A ladder of bounds on the lowest ¹A₁, ³A₁ and ³B₂ levels of BH₂⁵⁺ (equilateral triangle, R = 2 bohr)

Two electrons move in the continuum around fixed nuclei: B, H(1) and H(2) form an equilateral triangle of side R, where R = 2. In atomic units Ĥ = h₁ + h₂ + 1/r₁₂, with h = −∇²/2 − 5/r_B − 1/r_H(1) − 1/r_H(2). Energies omit the nuclear repulsion, 1/2 + 2·5/2 = 5.5. The point group is C2v, with B at (0, 0, 0.49), H(1) at (0, 1.00, −1.24) and H(2) at (0, −1.00, −1.24). In each of the sectors ¹A₁ (totally symmetric), ³A₁ and ³B₂ (transforming like y), the levels are E₀ ≤ E₁ ≤ …, with each multiplet counted once. Enclose E₀.

Bounds are rounded outwards (lower ones and ρ down, upper ones up). Percentage gaps come from the printed numbers.

The simplest bound unites the centres. With the hydrogen-like g_A = −∇²/2 − 7/r_A, h = (5/7)g_B + (1/7)g_H(1) + (1/7)g_H(2), so dropping the repulsion and filling each g's shells gives at least −49 for singlets (1s²) and −30.625 for triplets (1s 2s). The states of h below −1.85 are counted by the eigenvalues above 1 of its Birman–Schwinger kernel. Expanding that in 1518 Sturmians, with a bound on the rest, shows that eigenvalue number 15 is at most 0.96, so there are only 14: 7×a₁ + 3×b₂ + 3×b₁ + a₂. Gaussian orbitals |i⟩ approximate those, and 7×a₁ + 4×b₂ + 3×b₁ + a₂ more, marked °, allow for correlation. Bounds on their residuals prove h ≥ Σ eᵢ|i⟩⟨i| − 1.85(1 − P), where P projects on all 29. These are the main ones used below, with their radius about the centre of charge, their mean inverse distance from each kind of centre (which shows where they sit) and their e:

orbital | √⟨r²⟩ | ⟨1/r_B⟩ | ⟨1/r_H(1)⟩ | e
1a₁ | 0.602 | 5.00 | 0.50 | −13.502
2a₁ | 1.06 | 1.15 | 0.73 | −4.486
1b₂ | 1.17 | 1.23 | 0.54 | −4.145
3a₁ | 1.5 | 1.28 | 0.40 | −3.910
4a₁ | 1.8 | 0.75 | 0.88 | −2.946
2b₂ | 1.8 | 0.63 | 0.91 | −2.847
5a₁ | 2.0 | 0.60 | 0.51 | −2.299
3b₂ | 2.5 | 0.59 | 0.37 | −2.078
4b₂° | 1.4 | 1.08 | 1.01 | −1.336

¹A₁ has 14·15/2 (a₁⊗a₁) + 7·8/2 (b₂⊗b₂) + 6·7/2 (b₁⊗b₁) + 2·3/2 (a₂⊗a₂) = 157 configurations. ³A₁ has 14·13/2 (a₁⊗a₁) + 7·6/2 (b₂⊗b₂) + 6·5/2 (b₁⊗b₁) + 2·1/2 (a₂⊗a₂) = 128 configurations. ³B₂ has 14·7 (a₁⊗b₂) + 6·2 (b₁⊗a₂) = 110 configurations. Without repulsion a configuration has its bare energy, the sum of its e. A state with an electron outside P is only known to lie above −13.502 − 1.85 = −15.352, a ceiling on every bound from these orbitals. Bazley's projection restores part of the repulsion: by Cauchy–Schwarz, 1/r₁₂ is at least the operator that is (Q r₁₂ Q)⁻¹ on a set Q of configurations and 0 elsewhere, so that replacement lowers every level.

Alone in Q, a configuration is lifted by 1/⟨r₁₂⟩, which is less than its true ⟨1/r₁₂⟩, while the others stay at their bare energies. The lowest few are:

sector | configuration | bare | ⟨r₁₂⟩ | bare + 1/⟨r₁₂⟩ | ⟨1/r₁₂⟩
¹A₁ | (1a₁)² | −13.502 − 13.502 = −27.004 | 0.4375 | −24.72 | 3.13
¹A₁ | 1a₁ 2a₁ | −13.502 − 4.486 = −17.988 | 1.206 | −17.16 | 1.14
¹A₁ | 1a₁ 3a₁ | −13.502 − 3.910 = −17.412 | 1.112 | −16.51 | 1.25
¹A₁ | 1a₁ 4a₁ | −13.502 − 2.946 = −16.448 | 1.943 | −15.93 | 0.744
³A₁ | 1a₁ 2a₁ | −13.502 − 4.486 = −17.988 | 1.239 | −17.18 | 0.977
³A₁ | 1a₁ 3a₁ | −13.502 − 3.910 = −17.412 | 1.147 | −16.54 | 1.04
³A₁ | 1a₁ 4a₁ | −13.502 − 2.946 = −16.448 | 1.957 | −15.94 | 0.665
³A₁ | 1a₁ 5a₁ | −13.502 − 2.299 = −15.801 | 1.993 | −15.30 | 0.589
³B₂ | 1a₁ 1b₂ | −13.502 − 4.145 = −17.647 | 1.098 | −16.74 | 1.11
³B₂ | 1a₁ 2b₂ | −13.502 − 2.847 = −16.349 | 1.966 | −15.84 | 0.611
³B₂ | 1a₁ 3b₂ | −13.502 − 2.078 = −15.580 | 2.229 | −15.13 | 0.568
³B₂ | 1a₁ 4b₂° | −13.502 − 1.336 = −14.838 | 1.367 | −14.11 | 1.01

With Q made of all configurations of the lowest orbitals (14 s in all), each sector's first two levels are bounded as follows:

orbitals | size of Q in ¹A₁ | E₀ ≥ | E₁ ≥ | size of Q in ³A₁ | E₀ ≥ | E₁ ≥ | size of Q in ³B₂ | E₀ ≥ | E₁ ≥
1 | 1 | −24.719 | −17.988 | 0 | −17.988 | −17.412 | 0 | −17.647 | −16.349
2 | 3 | −24.693 | −17.412 | 1 | −17.412 | −17.182 | 0 | −17.647 | −16.349
3 | 4 | −24.691 | −17.412 | 1 | −17.412 | −17.182 | 2 | −16.735 | −16.349
4 | 5 | −24.688 | −17.412 | 1 | −17.412 | −17.182 | 2 | −16.735 | −16.349
6 | 12 | −24.641 | −17.104 | 6 | −17.150 | −16.527 | 4 | −16.731 | −16.349
9 | 21 | −24.637 | −17.100 | 12 | −17.147 | −16.526 | 10 | −16.717 | −15.806
14 | 41 | −24.624 | −17.093 | 27 | −17.141 | −16.499 | 24 | −16.696 | −15.805
21 | 87 | −24.559 | −17.060 | 66 | −17.116 | −16.466 | 64 | −16.662 | −15.766
29 | 157 | −24.230 | −17.011 | 128 | −17.094 | −16.427 | 110 | −16.630 | −15.753

For a normalized ψ of K symmetrized correlated Gaussians, λ = ⟨Ĥ⟩ is an upper bound and r = (Ĥ − λ)ψ is the residual. If λ < ρ ≤ E₁, then (Ĥ − E₀)(Ĥ − ρ) ≥ 0, which gives Temple's E₀ ≥ λ − ‖r‖²/(ρ − λ). Even with half its kinetic energy, h is certified to stay above −29. So with T the electrons' kinetic energy and any s > 0, Ĥ + c ≥ (T + s)/2 for c = 58 + s/2. Dividing the product by Ĥ + c discounts the residual's short wavelengths, and gives the weighted bound E₀ ≥ λ − μ(ρ + c)/(ρ − λ) for a certified μ ≥ 2⟨r|(T + s)⁻¹|r⟩. Both norms are rounded up far enough to cover the rounding of λ.

¹A₁ has ρ = −17.011, s = 20 and c = 68:

K | λ | ‖r‖² | μ | Temple's bound | weighted bound | seconds
2 | −23.506 | 299 | 1.10 | −69.6 | −32.142 | 0.1
4 | −23.900 | 207 | 0.292 | −54.0 | −26.062 | 0.2
8 | −24.019 | 97.7 | 0.0329 | −38.0 | −24.259 | 0.4
16 | −24.0319 | 35.4 | 0.00241 | −29.08 | −24.0495 | 0.9
32 | −24.03283 | 10.5 | 0.000143 | −25.53 | −24.03387 | 2.5
64 | −24.0328834 | 3.91 | 6.00×10⁻⁶ | −24.590 | −24.0329270 | 8.2
128 | −24.03288528 | 2.77 | 9.99×10⁻⁷ | −24.428 | −24.03289254 | 24

In the last row ρ − λ = 7.02188528, so the weighted bound subtracts 9.99×10⁻⁷·50.989/7.02188528 ≤ 0.00000726.

³A₁ has ρ = −16.427, s = 20 and c = 68:

K | λ | ‖r‖² | μ | Temple's bound | weighted bound | seconds
4 | −16.964 | 87.2 | 0.0809 | −179.4 | −24.734 | 0.2
8 | −17.036 | 59.5 | 0.0589 | −114.8 | −22.024 | 0.5
16 | −17.076 | 43.0 | 0.0173 | −83.4 | −18.451 | 1
32 | −17.0855 | 18.1 | 0.00251 | −44.6 | −17.2821 | 2.5
64 | −17.0865 | 7.62 | 0.000224 | −28.7 | −17.1041 | 6.9
128 | −17.08666 | 3.10 | 2.71×10⁻⁵ | −21.79 | −17.08878 | 20
256 | −17.086669 | 2.62 | 5.70×10⁻⁶ | −21.06 | −17.087115 | 68

In the last row ρ − λ = 0.659669, so the weighted bound subtracts 5.70×10⁻⁶·51.573/0.659669 ≤ 0.000446.

³B₂ has ρ = −15.753, s = 20 and c = 68:

K | λ | ‖r‖² | μ | Temple's bound | weighted bound | seconds
2 | −16.062 | 177 | 0.800 | −588.9 | −151.330 | 0.1
4 | −16.458 | 128 | 0.239 | −198.1 | −34.171 | 0.2
8 | −16.577 | 80.5 | 0.0654 | −114.3 | −20.724 | 0.5
16 | −16.614 | 34.1 | 0.0105 | −56.3 | −17.252 | 1.1
32 | −16.6197 | 15.8 | 0.00142 | −34.9 | −16.7054 | 2.6
64 | −16.62036 | 6.09 | 0.000107 | −23.65 | −16.62681 | 6.4
128 | −16.62040 | 3.08 | 1.71×10⁻⁵ | −20.18 | −16.62144 | 21

In the last row ρ − λ = 0.86740, so the weighted bound subtracts 1.71×10⁻⁵·52.247/0.86740 ≤ 0.00104.

Here are the lower bounds together. In brackets is each one's gap to the best upper bound, relative to the ionization energy (the ion's ground energy, from a separate trial function, less this level's upper bound: −13.501 + 24.032 = 10.531 for ¹A₁, −13.501 + 17.086 = 3.585 for ³A₁, −13.501 + 16.620 = 3.119 for ³B₂).

method | ¹A₁ | ³A₁ | ³B₂
united centres | −49 (237%) | −30.625 (378%) | −30.625 (449%)
bare | −27.004 (28%) | −17.988 (25%) | −17.647 (33%)
Bazley, one configuration | −24.719 (6.5%) | −17.412 (9.1%) | −16.737 (3.7%)
Bazley, 29 orbitals | −24.230 (1.9%) | −17.094 (0.20%) | −16.630 (0.31%)
Temple | −24.428 (3.8%) | −21.06 (111%) | −20.18 (114%)
weighted | −24.03289254 (0.000069%) | −17.087115 (0.012%) | −16.62144 (0.033%)
E₀ ∈ | [−24.03289254, −24.03288528] | [−17.087115, −17.086669] | [−16.62144, −16.62040]

³A₁ − ¹A₁ is in [6.94577028, 6.94622354], and the first row whose bound on ³A₁ proves that order is "bare". ³B₂ − ¹A₁ is in [7.41144528, 7.41249254], and the first row whose bound on ³B₂ proves that order is "bare". Adding 5.5 for the centres puts ¹A₁ above −18.533, at least 3.439 above separated ground-state B³⁺ + H⁺ + H⁺ (at most −(5 − 5/16)² ≤ −21.972, by a screened 1s² trial function). Adding 5.5 for the centres puts ³A₁ above −11.588, at least 1.412 above separated ground-state B⁴⁺ + H + H⁺ (−25/2 − 1/2 = −13). The lowest triplet is ³A₁, as the same methods give ³B₂ ≥ −16.62144, ³B₁ ≥ −16.527 and at least −15.352 in every other sector. The last trial functions have these means, which are not bounds (Σ runs over the electrons, and equivalent centres are averaged):

state | kinetic energy | r₁₂ | 1/r₁₂ | Σ1/r_B | Σ1/r_H(1)
¹A₁ | 22.025 | 0.483 | 2.814 | 9.374 | 1.002
³A₁ | 14.359 | 1.45 | 0.826 | 5.939 | 1.289
³B₂ | 14.514 | 1.32 | 0.931 | 5.977 | 1.090